Three charges in a plane: a lower bound from the local energy, built term by term

Particles 1, 2 and 3 move in the xy plane with masses 1, 1 and 0.2 and charges −1, −1 and 2, and their centre of mass is at rest. The distances of 1 and 2 from 3 are a and b, and from each other u. Throughout, ∇² stands for Σ∇ᵢ²/mᵢ and ∇f·∇g for Σ∇ᵢf·∇ᵢg/mᵢ, summed over the moving particles. E is the ground-state energy. In units with ħ = 1, in which the Coulomb energy of unit charges at unit distance is 1,
  H = −∇²/2 + V, with V = −2/a − 2/b + 1/u.
A large variational calculation gives E ≈ −2.16849 (computed), and the continuum starts at −4/3. The task is to prove a lower bound without a basis set.

Use Hylleraas's coordinates s = a + b, t = a − b and u. Let p = ab, and let c = (a² + b² − u²)/(2ab) be the cosine of the angle at 3. So V = 1/u − 2s/p, and the configurations are |t| ≤ u ≤ s. The lowest state is unique and has no nodes, so it is a function of s, t and u that is even in t. With Δ = ∇²,
  |∇s|² = 12 + 10c, |∇t|² = 12 − 10c, |∇u|² = 2, ∇s·∇t = 0, ∇s·∇u = s(1 − c)/u, ∇t·∇u = t(1 + c)/u, Δs = 6s/p, Δt = −6t/p, Δu = 2/u.

The local energy of φ = exp(−S) is
  W = Hφ/φ = V + ΔS/2 − |∇S|²/2.
For any state ψ of this form, integration by parts gives ⟨ψ|H − W|ψ⟩ = ∫|∇ψ − ψ∇φ/φ|²/2 ≥ 0, so E ≥ inf W (Barta's inequality). Here S must be finite inside the region. It may have cusps, but no kink across a surface, which would add a delta function to W. W is concave in the coefficients of S, so optimizing them is a convex problem with one constraint for each configuration, and only a few constraints are active. Adding a multiple of f to S changes W at the rate Δf/2 − ∇S·∇f. It can raise the best bound by at most its coefficient times the sum of these rates, weighted by the active constraints' Lagrange multipliers. Limits are for ε → 0⁺. Where W diverges, the constraint is that its leading coefficient is not negative, and the rates are those of that coefficient. The rates use the printed coefficients. Multipliers and optimized values are only computed. The multipliers add up to 1, apart from those where W diverges, and negligible ones are left out. “Proved” means that W ≥ the bound, with its denominators cleared, was verified rigorously for all configurations by Bernstein subdivision. Proved bounds are rounded down, and the gaps and their percentages come from the bounds and E as printed.

Start with S = αs + βu, for which
  W = (β + 1)/u − 6α² − β² − αβs(1 − c)/u + (3α − 2)s/p − 5α²c.
With β = 0 and α = 0.67, E ≥ −5 is proved, which leaves a gap of 2.8 to the computed E.
At the optimum, the active constraints are:
  (1) s = 2/ε, t = 1/ε, u = 1/ε (both far away, in line on the same side of 3): W → −11α² − β², multiplier 1
  (2) s = 2 + ε, t = 2, u = 2 (particle 2 at 3, in line on the same side of 3): εW → 6α − 4, multiplier 2.4

Each new term comes from a scan of simple ones, with constants sized from the variational wave function. Every candidate in turn is added, with all the coefficients roughly optimized, and one is picked by how much of the gap it closes, with a penalty for a long Δf. The other candidates shown are sampled afterwards, favouring those that gain, but leaving out any that beat it or nearly tie. Pairs of the candidates shown are tried too, though some may be skipped. A pair is kept only if it looks clearly better than those tried that include the term picked and have no tiny coefficient. The search also tries dropping a term that it added earlier, or changing any constant in it. These tries are reported only when they are adopted.

Round 1. About 100 candidates are tried for a term γf, including these:
  f = t²/(s + u), Δf = 4(6 − 5c)/(s + u) − 12t²/(p(s + u)) − 2t²(3 + 2c)/(u(s + u)²) − 6st²/(p(s + u)²) + 4st²(1 − c)/(u(s + u)³) + 4t²(7 + 5c)/(s + u)³.
  f = ln(5 + a) + ln(5 + b), Δf = 6/(a(5 + a)) − 6/(5 + a)² + 6/(b(5 + b)) − 6/(5 + b)².
  f = t²u/s², Δf = 2t²(1 + 4c)/(s²u) + 4u(6 − 5c)/s² + 12t²u(6 + 5c)/s⁴ − 24t²u/(s²p).
  f = su, Δf = 2s(2 − c)/u + 6su/p. It makes ε²W → −γ² at s = 1/ε + 2, t = 0, u = 2, so γ = 0.
  f = t⁴/(3 + s)⁴, Δf = 24t²(6 − 5c)/(3 + s)⁴ − 24t⁴/(p(3 + s)⁴) − 24st⁴/(p(3 + s)⁵) + 40t⁴(6 + 5c)/(3 + s)⁶.
  f = t⁴/(10 + s)⁴, Δf = 24t²(6 − 5c)/(10 + s)⁴ − 24t⁴/(p(10 + s)⁴) − 24st⁴/(p(10 + s)⁵) + 40t⁴(6 + 5c)/(10 + s)⁶.
With all the coefficients optimized again:
  f | rates at (1), (2) | weighted sum | best γ | bound
  t²/(s + u) | 1.6, −7.5 | −16 | −0.050 | −4.26
  ln(5 + a) + ln(5 + b) | 0, 1.2 | 2.9 | 5.3 | −3.86
  t²u/s² | 3.7, −24 | −54 | −0.015 | −4.60
  t⁴/(3 + s)⁴ | 0, −0.43 | −1.0 | no gain (meaning under about 1% of what is left to gain)
  t⁴/(10 + s)⁴ | 0, −0.011 | −0.026 | no gain
Keep ln(5 + a) + ln(5 + b), so that S = αs + βu + γ(ln(5 + a) + ln(5 + b)).
With γ = 5, β = 0.5 and α = −0.3, E ≥ −3.91 is proved, which leaves a gap of 1.7.
At the optimum, the active constraint is:
  (1) s = 1.83, t = 1.27, u = 1.27 (in line on the same side of 3): multiplier 1
Constraint (1) lies on u = t, where
  W = (β + 1)/t + 12γ/((10 + s − t)(s − t)) − 12γ/(10 + s − t)² + 6γ/((5 + 0.5s + 0.5t)(s + t)) − 3γ/(5 + 0.5s + 0.5t)² + 4(3α − 2)s/(s² − t²) − (β − γ/(10 + s − t) + 0.5γ/(5 + 0.5s + 0.5t))² − 11(α + γ/(10 + s − t) + 0.5γ/(5 + 0.5s + 0.5t))².

Round 2. About 90 candidates are tried for a term δf, including these:
  f = t²/u, Δf = −2t²(1 + 2c)/u³ + 4(6 − 5c)/u − 12t²/(up).
  f = t²/(2 + u²), Δf = 4(6 − 5c)/(2 + u²) − 12t²/(p(2 + u²)) − 8t²(2 + c)/(2 + u²)² + 16t²u²/(2 + u²)³.
  f = ln(2 + t²), Δf = 4(6 − 5c)/(2 + t²) − 12t²/(p(2 + t²)) + 8t²(5c − 6)/(2 + t²)².
  f = t⁴/(3 + s)⁴.
  f = ln(5 + t²), Δf = 4(6 − 5c)/(5 + t²) − 12t²/(p(5 + t²)) + 8t²(5c − 6)/(5 + t²)².
  f = st²/(5 + s² + t²), Δf = 4s(6 − 5c)/(5 + s² + t²) − 6st²/(p(5 + s² + t²)) + 8st²(5c − 24)/(5 + s² + t²)² − 12s³t²/(p(5 + s² + t²)²) + 12st⁴/(p(5 + s² + t²)²) + 16s³t²(6 + 5c)/(5 + s² + t²)³ + 16st⁴(6 − 5c)/(5 + s² + t²)³.
With all the coefficients optimized again:
  f | rate at (1) | best δ | bound
  t²/u | −19 | −0.047 | −3.05
  t²/(2 + u²) | −7.0 | −0.14 | −3.11
  ln(2 + t²) | −6.7 | −0.11 | −3.23
  t⁴/(3 + s)⁴ | −0.066 | −3.4 | −3.67
  ln(5 + t²) | −3.5 | −0.25 | −3.17
  st²/(5 + s² + t²) | −4.7 | −0.19 | −3.10
Keep t²/u, so that S = αs + βu + γ(ln(5 + a) + ln(5 + b)) + δt²/u.
With δ = −0.047, γ = 3, β = 0.3 and α = 0.05, E ≥ −3.1 is proved, which leaves a gap of 0.93.
At the optimum, the active constraints are:
  (1) s = 2.48, t = 1.69, u = 1.69 (in line on the same side of 3): multiplier 0.59
  (2) s = 1.68, t = 0, u = 0.95 (69° apart as seen from 3): multiplier 0.41
  (3) s = ε, t = 0, u = ε (both at 3, in line on opposite sides of 3): εW → 12α + β + 2.4γ + 22δ − 7, multiplier 0.2
Constraint (2) lies on t = 0, where
  W = −10δ(s² − 2u²)/(s²u) + 4(3α − 2)/s + (β + 12δ + 1)/u + 12γ/(s(5 + 0.5s)) − 6γ/(5 + 0.5s)² − 11(s² − u²)(α + γ/(5 + 0.5s))²/s² − (αu/s + β + γu/(s(5 + 0.5s)))².

Round 3. About 90 candidates are tried for a term ηf, including these:
  f = t²/(s + u).
  f = u/(3 + s), Δf = 2/(u(3 + s)) + 2s(c − 1)/(u(3 + s)²) − 6su/(p(3 + s)²) + 4u(6 + 5c)/(3 + s)³.
  f = ln(3 + s − u), Δf = −2/(u(3 + s − u)) + 6s/(p(3 + s − u)) − 2(7 + 5c)/(3 + s − u)² + 2s(1 − c)/(u(3 + s − u)²).
  f = ln(2 + t²).
  f = ln(5 + t²).
With all the coefficients optimized again:
  f | rates at (1), (2), (3) | weighted sum | best η | bound
  t²/(s + u) | −3.8, 3.2, 11 | 1.3 | 0.091 | −2.99
  u/(3 + s) | 0.43, 0.14, 0.33 | 0.38 | 1.1 | −2.78
  ln(3 + s − u) | −1.6, −1.0, 3.7 | −0.61 | −0.60 | −2.77
  ln(2 + t²) | −4.6, 4.2, 0 | −0.99 | −0.062 | −3.01
  ln(5 + t²) | −2.7, 1.7, 0 | −0.90 | −0.13 | −2.94
Keep ln(3 + s − u), so that S = αs + βu + γ(ln(5 + a) + ln(5 + b)) + δt²/u + η ln(3 + s − u).
With η = −0.6, δ = −0.035, γ = 3.3, β = 0.25 and α = 0.15, E ≥ −2.77 is proved, which leaves a gap of 0.60.
At the optimum, the active constraints are:
  (1) s = 2.99, t = 1.55, u = 1.62 (21° apart as seen from 3): multiplier 0.84
  (2) s = 1/ε + 0.48, t = 1/ε, u = 1/ε + 0.48 (particle 1 far away, in line on opposite sides of 3): multiplier 0.16
  (3) s = ε, t = 0, u = ε (both at 3, in line on opposite sides of 3): εW → 12α + β + 2.4γ + 22δ + 11η/3 − 7, multiplier 0.26
Constraint (2) lies on s = 1/ε + ℓ, t = 1/ε, u = 1/ε + ℓ for some ℓ, where
  W → 2(3α − 6δ + η − 2)/ℓ + 6γ/(ℓ(5 + 0.5ℓ)) − 3γ/(5 + 0.5ℓ)² − (α + β − δ + 0.5γ/(5 + 0.5ℓ))² − 11(2δ − 0.5γ/(5 + 0.5ℓ))².

Round 4. About 90 candidates are tried for a term ζf, including these:
  f = ln(5 + s²), Δf = 4(6 + 5c)/(5 + s²) + 12s²/(p(5 + s²)) − 8s²(6 + 5c)/(5 + s²)².
  f = t⁴/(1 + s)⁴, Δf = 24t²(6 − 5c)/(1 + s)⁴ − 24t⁴/(p(1 + s)⁴) − 24st⁴/(p(1 + s)⁵) + 40t⁴(6 + 5c)/(1 + s)⁶.
  f = ln(5 + t²).
  f = t⁴/(10 + s)³, Δf = 24t²(6 − 5c)/(10 + s)³ − 24t⁴/(p(10 + s)³) − 18st⁴/(p(10 + s)⁴) + 24t⁴(6 + 5c)/(10 + s)⁵.
With all the coefficients optimized again:
  f | rates at (1), (2), (3) | weighted sum | best ζ | bound
  ln(5 + s²) | −2.9, 0, 0 | −2.4 | −0.068 | −2.65
  t⁴/(1 + s)⁴ | 0.40, 0, 0 | 0.34 | 0.022 | −2.76
  ln(5 + t²) | −1.2, 0, 0 | −1.0 | −0.037 | −2.74
  t⁴/(10 + s)³ | 0.00089, −49, 0 | −7.8 | −0.0097 | −2.73
Keep ln(5 + s²), so that S = αs + βu + γ(ln(5 + a) + ln(5 + b)) + δt²/u + η ln(3 + s − u) + ζ ln(5 + s²).
With ζ = −0.07, η = −0.77, δ = −0.036, γ = 3.5, β = 0.09 and α = 0.183, E ≥ −2.66 is proved, which leaves a gap of 0.49.
At the optimum, the active constraints are:
  (1) s = 3.8, t = 1.8, u = 1.8 (in line on the same side of 3): multiplier 0.5
  (2) s = 1.28, t = 0.08, u = 0.82 (79° apart as seen from 3): multiplier 0.43
  (3) s = 1/ε + 0.66, t = 1/ε, u = 1/ε + 0.66 (particle 1 far away, in line on opposite sides of 3): multiplier 0.05
  (4) s = 0.4, t = 0, u = 0.4 (in line on opposite sides of 3): multiplier 0.02
  (5) s = 2 + ε, t = 2, u = 2 (particle 2 at 3, in line on the same side of 3): εW → 6α + 6γ/5 − 12δ + 8ζ/3 + 2η − 4, multiplier 0.35
Constraint (4) lies on s = u, t = 0, where
  W = (36α + 3β + 66δ + 11η − 21)/(3u) + 12γ/(u(5 + 0.5u)) − 6γ/(5 + 0.5u)² + 26ζ/(5 + u²) − 4ζu²/(5 + u²)² − (α + β + γ/(5 + 0.5u) + 2ζu/(5 + u²))².

Round 5. About 90 candidates are tried for a term κf, including these:
  f = t²/(10 + s)², Δf = 4(6 − 5c)/(10 + s)² − 12t²/(p(10 + s)²) − 12st²/(p(10 + s)³) + 12t²(6 + 5c)/(10 + s)⁴.
  f = ln(0.5 + a) + ln(0.5 + b), Δf = 6/(a(0.5 + a)) − 6/(0.5 + a)² + 6/(b(0.5 + b)) − 6/(0.5 + b)².
  f = ln(10 + u²), Δf = 80/(10 + u²)².
  f = su²/(5 + s² + t²).
With all the coefficients optimized again:
  f | rates at (1), (2), (3), (4), (5) | weighted sum | best κ | bound
  t²/(10 + s)² | −0.0073, 0.079, 0, 0.20, −0.19 | −0.032 | −0.41 | −2.64
  ln(0.5 + a) + ln(0.5 + b) | −4.8, −3.4, 0.52, 28, 12 | 0.92 | no gain
  ln(10 + u²) | 0.15, 0.15, 0, 0.24, 0 | 0.14 | 2.1 | −2.49
  su²/(5 + s² + t²) | 0.53, −0.16, −1.1, 1.2, 1.8 | 0.80 | 0.12 | −2.60
Keep ln(10 + u²), so that S = αs + βu + γ(ln(5 + a) + ln(5 + b)) + δt²/u + η ln(3 + s − u) + ζ ln(5 + s²) + κ ln(10 + u²).
With κ = 2, ζ = −0.1, η = −0.7, δ = −0.033, γ = 3.95, β = −0.38 and α = 0.1, E ≥ −2.5 is proved, which leaves a gap of 0.33.
At the optimum, the active constraints are:
  (1) s = 4.3, t = 2.44, u = 2.44 (in line on the same side of 3): multiplier 0.52
  (2) s = 1.16, t = 0, u = 0.61 (63° apart as seen from 3): multiplier 0.27
  (3) s = 3.2, t = 2.8, u = 3.2 (in line on opposite sides of 3): multiplier 0.18
  (4) s = 1/ε + 0.9, t = 1/ε, u = 1/ε + 0.9 (particle 1 far away, in line on opposite sides of 3): multiplier 0.03
  (5) s = ε, t = 0, u = ε (both at 3, in line on opposite sides of 3): εW → 12α + β + 2.4γ + 22δ + 11η/3 − 7, multiplier 0.042

Round 6. About 90 candidates are tried for a term νf, including these:
  f = t²/(10 + s)².
  f = su²/(10 + s² + t²).
  f = su²/(5 + s² + t²).
  f = ln(5 + t²).
With all the coefficients optimized again:
  f | rates at (1), (2), (3), (4), (5) | weighted sum | best ν | bound
  t²/(10 + s)² | −0.021, 0.060, −0.28, 0, 0 | −0.045 | −1.3 | −2.47
  su²/(10 + s² + t²) | −0.0087, 0.26, 2.8, −1.6, 0 | 0.52 | 0.10 | −2.46
  su²/(5 + s² + t²) | 0.42, 0.26, 3.3, −1.6, 0 | 0.83 | 0.081 | −2.45
  ln(5 + t²) | −1.3, 1.5, −4.7, 0, 0 | −1.1 | −0.082 | −2.42
Keep ln(5 + t²), so that S = αs + βu + γ(ln(5 + a) + ln(5 + b)) + δt²/u + η ln(3 + s − u) + ζ ln(5 + s²) + κ ln(10 + u²) + ν ln(5 + t²).
With ν = −0.08, κ = 2.3, ζ = −0.1, η = −0.7, δ = −0.022, γ = 3.74, β = −0.43 and α = 0.127, E ≥ −2.43 is proved, which leaves a gap of 0.26.

In all, S = 0.127s − 0.43u + 3.74(ln(5 + a) + ln(5 + b)) − 0.022t²/u − 0.7 ln(3 + s − u) − 0.1 ln(5 + s²) + 2.3 ln(10 + u²) − 0.08 ln(5 + t²)
gives E ≥ −2.43. The gap is 9.2% of the first one, and 31% of the binding energy. Optimized, all the terms give −2.42, and leaving out one that was added earlier would give:
  without ln(5 + a) + ln(5 + b): −4.2
  without t²/u: −2.57
  without ln(3 + s − u): −2.73
  without ln(5 + s²): −2.59
  without ln(10 + u²): −2.63